Three strictly correlated electrons in a dot of 14 squares

In the continuous plane, the density ρ is constant on unit squares, listed with their lowest corners: A (0,0) 0.25, B (1,0) 0.1, C (2,0) 0.1, D (0,1) 0.1, E (1,1) 0.3, F (2,1) 0.3, G (3,1) 0.1, H (4,1) 0.3, J (1,2) 0.3, K (2,2) 0.3, L (3,2) 0.25, M (1,3) 0.2, P (2,3) 0.3, Q (2,4) 0.1. Pairs at distance d repel with w = 1/d. V is the least mean repulsion of any plan, a joint distribution of the 3 positions with density ρ.

Bounds on V are rounded outwards (lower ones down, upper ones up). Gaps come from the printed numbers.

With ∫rρ = (6.85, 6.2) and ∫r²ρ = 35.90, the mean d² of a pair is at most (35.90 − 85.36/3) ≈ 7.45, which would need a fixed centre of mass. As w is falling and convex in d², V ≥ 1.099.

A plan on cell centres becomes a continuous one, with the same distances, when all particles slide together across their cells. This one gives V ≤ 1.333:
probability | cells | d² | repulsion, rounded
0.15 | AFP | 5, 13, 4 | 0.447 + 0.277 + 0.500 = 1.224
0.1 | AJL | 5, 13, 4 | 0.447 + 0.277 + 0.500 = 1.224
0.1 | BJL | 4, 8, 4 | 0.500 + 0.354 + 0.500 = 1.354
0.1 | CKM | 4, 10, 2 | 0.500 + 0.316 + 0.707 = 1.523
0.1 | DHK | 16, 5, 5 | 0.250 + 0.447 + 0.447 = 1.144
0.1 | EGP | 4, 5, 5 | 0.500 + 0.447 + 0.447 = 1.394
0.1 | EHK | 9, 2, 5 | 0.333 + 0.707 + 0.447 = 1.487
0.05 | EHP | 9, 5, 8 | 0.333 + 0.447 + 0.354 = 1.134
0.05 | ELM | 5, 4, 5 | 0.447 + 0.500 + 0.447 = 1.394
0.05 | FHM | 4, 5, 13 | 0.500 + 0.447 + 0.277 = 1.224
0.1 | FJQ | 2, 9, 5 | 0.707 + 0.333 + 0.447 = 1.487

For a lower bound, take any plan and round each coordinate up or down at random, independently and without bias, to a mesh of spacing h. That adds a variance of h²/6 on average, so if w″ ≤ κ the repulsion rises by at most κh²/6 for each pair and axis, or κh² in all. Lowering 1/d to (3c² − d²)/(2c³) for d < c makes κ = 2/c³. Whatever the plan, each cell's weight goes equally to its corners, giving node occupations m. So for any potential u on the nodes, the rounded plan costs at least the mesh bound, Σmu + min(repulsion − Σu), minimized over all their configurations. For h = 1 and c = 2.5, with an optimal u rounded:
y = 0, x = 0, 1, 2, 3: m = 0.0625, 0.0875, 0.05, 0.025; u = 0, 0.115, 0.165, 0.139
y = 1, x = 0, 1, 2, 3, 4, 5: m = 0.0875, 0.1875, 0.2, 0.125, 0.1, 0.075; u = 0.098, 0.267, 0.384, 0.332, 0.191, 0.017
y = 2, x = 0, 1, 2, 3, 4, 5: m = 0.025, 0.175, 0.3, 0.2375, 0.1625, 0.075; u = 0.131, 0.346, 0.476, 0.422, 0.25, 0.052
y = 3, x = 1, 2, 3, 4: m = 0.125, 0.275, 0.2125, 0.0625; u = 0.298, 0.405, 0.378, 0.181
y = 4, x = 1, 2, 3: m = 0.05, 0.15, 0.1; u = 0.136, 0.205, 0.185
y = 5, x = 2, 3: m = 0.025, 0.025; u = 0.028, 0.003
Rounded down, Σmu is 0.8675 and the minimum is 0.2626, with particles at (2, 2), (2, 2) and (5, 2).

Finer meshes, with upper bounds from sliding plans across cells of side h (the best of which stands for V in gap/V), give
h | nodes | c | mesh bound | κh², rounded up | V ≥ | V ≤ | gap/V | time
1 | 25 | 2.5 | 1.130 | 0.128 | 1.002 | 1.333 | 26% | 0.03 s
1/2 | 77 | 2.2 | 1.195 | 0.047 | 1.148 | 1.267 | 9.5% | 0.1 s
1/3 | 157 | 2 | 1.222 | 0.028 | 1.194 | 1.257 | 5.0% | 0.5 s
1/4 | 265 | 2 | 1.224 | 0.016 | 1.208 | 1.253 | 3.6% | 2 s

Averages over the finest plan (uncertified):
one electron in | the others' centre | nearest neighbour
A, around (0.5, 0.5) | (2.6, 2.6) | 2.5
B, around (1.5, 0.5) | (2.4, 2.7) | 2.3
C, around (2.5, 0.5) | (2.2, 2.6) | 2.3
D, around (0.5, 1.5) | (2.9, 2.3) | 2.2
E, around (1.5, 1.5) | (3.1, 2.5) | 1.9
F, around (2.5, 1.5) | (2.0, 2.5) | 2.0
G, around (3.5, 1.5) | (1.8, 2.5) | 2.0
H, around (4.5, 1.5) | (1.8, 2.2) | 2.5
J, around (1.5, 2.5) | (2.6, 1.7) | 1.9
K, around (2.5, 2.5) | (2.2, 1.7) | 2.0
L, around (3.5, 2.5) | (1.6, 1.7) | 2.0
M, around (1.5, 3.5) | (2.7, 1.6) | 2.1
P, around (2.5, 3.5) | (2.1, 1.4) | 2.0
Q, around (2.5, 4.5) | (2.0, 1.6) | 2.5